Freezing one spin at a time: a lower bound for a C₁₂H₁₀ hydrocarbon with one hexagon and one heptagon in the Hubbard model

The molecule is C₁₂H₁₀, with the SMILES C=C1C=Cc2ccccc2C=C1. Its 12 carbons, numbered in that order, have one π orbital each, and the 13 bonds are 1–2–…–12, 2–12 and 5–10. The Hamiltonian is H = −t Σ hᵢⱼ + U Σ nᵢ↑nᵢ↓, where hᵢⱼ = Σσ (c†ᵢσ cⱼσ + h.c.) hops along a bond. Here t = 1 and U = 2, so energies are in units of t.

We bound E₀, the lowest energy of this finite lattice model with 12 π electrons, from below using only 12×12 matrices.

Bounds are rounded outwards (lower ones down, upper ones up), unless marked “about”. Gaps and percentages come from the printed numbers.

The Hückel levels are −2.310, −1.842, −1.414, −1.256, −0.802, −0.294, 0.551, 0.555, 1.164, 1.414, 1.987 and 2.247, so 12 free electrons close a shell below a gap of 0.845. Minimizing the one-body part and the interaction separately gives about −15.84. From above, the best determinant found, which breaks spin symmetry with |n↑ − n↓| up to 0.49, gives −9.842 and a Lanczos vector of spin 0 over 853,776 determinants gives E₀ ≤ −10.707, a correlation energy of 0.865.

Every multiplet has a state with six electrons of each spin. Write H = H↑ + H↓, where H↑ has the up spins' one-body terms and half of the interaction. The down electrons don't move in H↑ (a Falicov–Kimball model), so its minimum is found by freezing them on six atoms, raising those by 1, and filling the lowest six levels. H↓ has the same minimum. There are 924 patterns, in 472 symmetry classes, and all were bounded in interval arithmetic in 0.04 s. These are the lowest eight and the highest two. A bond is cut if just one of its ends holds a frozen electron.

frozen on | equivalent patterns | bonds cut | moving electrons there | energy ≥
{2, 3, 5, 7, 9, 11} | 2 | 12 | 1.82 | −5.5702
{2, 4, 5, 7, 9, 11} | 2 | 12 | 1.83 | −5.5613
{1, 3, 5, 7, 9, 11} | 2 | 12 | 1.81 | −5.5275
{1, 3, 5, 7, 9, 12} | 2 | 12 | 1.82 | −5.5179
{2, 4, 6, 7, 9, 11} | 2 | 11 | 1.94 | −5.4874
{2, 4, 5, 6, 8, 11} | 2 | 10 | 2.00 | −5.4704
{1, 3, 5, 7, 10, 12} | 2 | 11 | 1.90 | −5.4663
{2, 3, 6, 8, 10, 11} | 2 | 10 | 1.99 | −5.4644
{1, 2, 3, 4, 6, 7} | 2 | 4 | 2.62 | −5.0752
{1, 2, 3, 4, 11, 12} | 1 | 2 | 2.66 | −5.0320

With {2, 3, 5, 7, 9, 11} frozen, the filled levels are −1.845, −1.324, −1, −0.834, −0.438 and −0.128, and the next is 1.000. No pattern cuts more than its 12 bonds. Before rounding, the filled levels add up to the table's first energy, so E₀ ≥ 2×(−5.5702) = −11.1404. That closes 92% of the distance from −15.84 to the upper bound and leaves 50% of the correlation energy.

Nothing yet makes the frozen and the moving electrons share one density, as the two spins do at Sᶻ = 0 in any multiplet. Adding Σ wᵢ(nᵢ↑ − nᵢ↓) to H↑ and subtracting it from H↓ leaves H unchanged, and keeps the halves mirror images. A moving electron now pays wᵢ and a frozen one −wᵢ. The table gives mean densities per spin and atom for the pattern above, each rounded on its own, and tuned values of w, with w₁ = 0.

equivalent atoms | frozen | moving | trial state | w
1 | 0 | 0.77 | 0.52 | 0
2 | 1 | 0.35 | 0.51 | −0.01
3, 12 | 1/2 | 0.49 | 0.49 | −0.16
4, 11 | 1/2 | 0.47 | 0.50 | −0.15
5, 10 | 1/2 | 0.49 | 0.50 | −0.18
6, 9 | 1/2 | 0.50 | 0.50 | −0.15
7, 8 | 1/2 | 0.50 | 0.50 | −0.16

lowest patterns now | bonds cut | filled levels' sum ≥ | Σw over the pattern | energy ≥
{2, 3, 5, 7, 9, 11} | 12 | −6.3578 | −0.81 | −5.5478
{2, 4, 5, 7, 9, 11} | 12 | −6.3456 | −0.8 | −5.5456
{1, 3, 5, 7, 9, 11} | 12 | −6.3442 | −0.8 | −5.5442
{1, 2, 3, 5, 7, 9} | 9 | −6.2020 | −0.66 | −5.5420
{1, 2, 4, 6, 8, 10} | 11 | −6.1895 | −0.65 | −5.5395
{1, 2, 3, 7, 9, 11} | 8 | −6.1677 | −0.63 | −5.5377

So E₀ ≥ 2×(−5.5478) = −11.0956, and the gap shrinks by 10%, to 45% of the correlation energy. For other U and electron numbers N the same steps give:

U | N | a lowest pattern at w = 0 | bonds cut | E₀ ≥ | with tuned w | E₀ ≤ (determinant)
−4 | 12 | {1, 3, 5, 7, 9, 11} | 12 | −32.246 | −32.227 | −29.690
0.5 | 12 | {2, 3, 5, 7, 9, 11} | 12 | −14.444 | −14.418 | −14.332
4 | 12 | {2, 3, 5, 7, 9, 11} | 12 | −8.246 | −8.232 | −5.682
8 | 12 | {2, 3, 5, 7, 9, 11} | 12 | −5.196 | −5.195 | −2.957
16 | 12 | {2, 3, 5, 7, 9, 11} | 12 | −2.871 | −2.871 | −1.494
2 | 10 | {1, 3, 4, 6, 12} | 7 | −12.315 | −11.917 | −10.957
2 | 14 | {2, 4, 5, 6, 7, 8, 10} | 7 | −8.080 | −7.796 | −6.762